Two-mode Rabi model with a Stark term and a Kerr term: bounds on ⟨b†b⟩

A doublet (σz = ±1, σ₊ = σ₋† = |↑⟩⟨↓|) couples to untruncated oscillators a and b. In units of a's quantum,
H = a†a + 1.5b†b + 0.5σz + 0.5σz a†a + 0.25a†²a² + 0.3(ab + a†b†)(σ₊ + σ₋).
Enclose ⟨b†b⟩ in the lowest of the states that H connects to |0,0,↓⟩ (no quanta in a, none in b).

Bounds are rounded outwards (lower ones down, upper ones up), and pivots are rounded down. Widths come from the printed numbers.

abσ₊ annihilates |0,0,↓⟩, and a†b†σ₊ and a†b†σ₋ alternately generate |0,0,↓⟩, |1,1,↑⟩, |2,2,↓⟩, |3,3,↑⟩, |4,4,↓⟩, …. In this chain d(n) = ⟨n|H|n⟩ and β(n) = ⟨n−1|H|n⟩², counting sites from 0.
|2j,2j,↓⟩: d(2j) = 2j + 1.5(2j) − 0.5 − 0.5(2j) + 0.25(2j)(2j−1) = j² + 3.5j − 0.5, β(2j) = 0.09(2j)².
|2j+1,2j+1,↑⟩: d(2j+1) = (2j+1) + 1.5(2j+1) + 0.5 + 0.5(2j+1) + 0.25(2j+1)(2j) = j² + 6.5j + 3.5, β(2j+1) = 0.09(2j+1)².
Thus d = −0.5, 3.5, 4, 11, 10.5, 20.5, 19, 32, … and β = 0, 0.09, 0.36, 0.81, 1.44, 2.25, 3.24, 4.41, ….

The lowest state is a trial state for H + εb†b, whose lowest level therefore obeys E(ε) ≤ E(0) + ε⟨b†b⟩. So E(0) is needed from above, and E(±ε) from below. The state ψ = (100, −8, 1) has Σψ² = 10065 and Σdψ² = −5000 + 224 + 4 = −4772, and the links subtract 2(800√0.09 + 8√0.36) ≥ 489.6, so ⟨H⟩ ≤ (−4772 − 489.6)/10065 ≤ −0.5227. Its own value of b†b, (64 + 2)/10065 ≈ 0.00656, is no bound.

For ε = 0.05, d(2j) = j² + 3.6j − 0.5 and d(2j+1) = j² + 6.6j + 3.55. For any weight q > 0, a link can lower the energy by at most qψ(n)² + (β/q)ψ(n−1)², by a completed square. So H ≥ diag R, with R(n) = d(n) − q(n) − β(n+1)/q(n+1) and q(0) = 0. The weights q(2j) = 2(2j) and q(2j+1) = 2(2j+1) give
R(2j) = j² + 3.6j − 0.5 − 2(2j) − 0.045(2j+1) = j² − 0.49j − 0.545,
R(2j+1) = j² + 6.6j + 3.55 − 2(2j+1) − 0.045(2j+2) = j² + 2.51j + 1.46.
Beyond site 3, R(n) ≥ R(4) = 2.475 ≥ x = −0.5227, so there the pivots of H − x, eliminated inwards by p(n) = d(n) − x − β(n+1)/p(n+1), are at least q(n). From q(4) = 8, rounding down:
p(3): 11.6727 − 1.44/8 → 11.4927
p(2): 4.6227 − 0.81/11.4927 → 4.5522
p(1): 4.0727 − 0.36/4.5522 → 3.9936
p(0): 0.0227 − 0.09/3.9936 → 0.0001
All are positive, so E(0.05) ≥ −0.5227.

For ε = −0.05, d(2j) = j² + 3.4j − 0.5 and d(2j+1) = j² + 6.4j + 3.45. The same q gives R(2j) = j² − 0.69j − 0.545 and R(2j+1) = j² + 2.31j + 1.36. Beyond site 3, R(n) ≥ R(4) = 2.075 ≥ x = −0.5233, and from q(4) = 8:
p(3): 11.3733 − 1.44/8 → 11.1933
p(2): 4.4233 − 0.81/11.1933 → 4.3509
p(1): 3.9733 − 0.36/4.3509 → 3.8905
p(0): 0.0233 − 0.09/3.8905 → 0.0001
So E(−0.05) ≥ −0.5233.

Hence ⟨b†b⟩ ≥ (−0.5227 + 0.5227)/0.05 = 0 (which is trivial) and ⟨b†b⟩ ≤ (−0.5227 + 0.5233)/0.05 = 0.012. With more digits in the energies, and ⟨b†b⟩ ≈ 0.00597 as the scale:
last site kept | ε | lower | upper | width/⟨b†b⟩
1 | ±0.1 | 0.000 | 0.012 | 2.0
1 | ±0.01 | −0.05 | 0.06 | 18
1 | ±0.001 | −0.51 | 0.52 | 173
3 | ±0.1 | 0.00580 | 0.00615 | 0.059
3 | ±0.01 | 0.005941 | 0.005998 | 0.0095
3 | ±0.001 | 0.00585 | 0.00609 | 0.040
5 | ±0.1 | 0.00580 | 0.00614 | 0.057
5 | ±0.01 | 0.005952 | 0.005986 | 0.0057
5 | ±0.001 | 0.0059674 | 0.0059708 | 5.7e-4

The curvature −E″(0) ≈ 0.0033 adds about 0.0033|ε| to the width at small ε, while errors in the energies are divided by |ε|. From the row with last site 5 and ε = ±0.001, 0.0059674 ≤ ⟨b†b⟩ ≤ 0.0059708.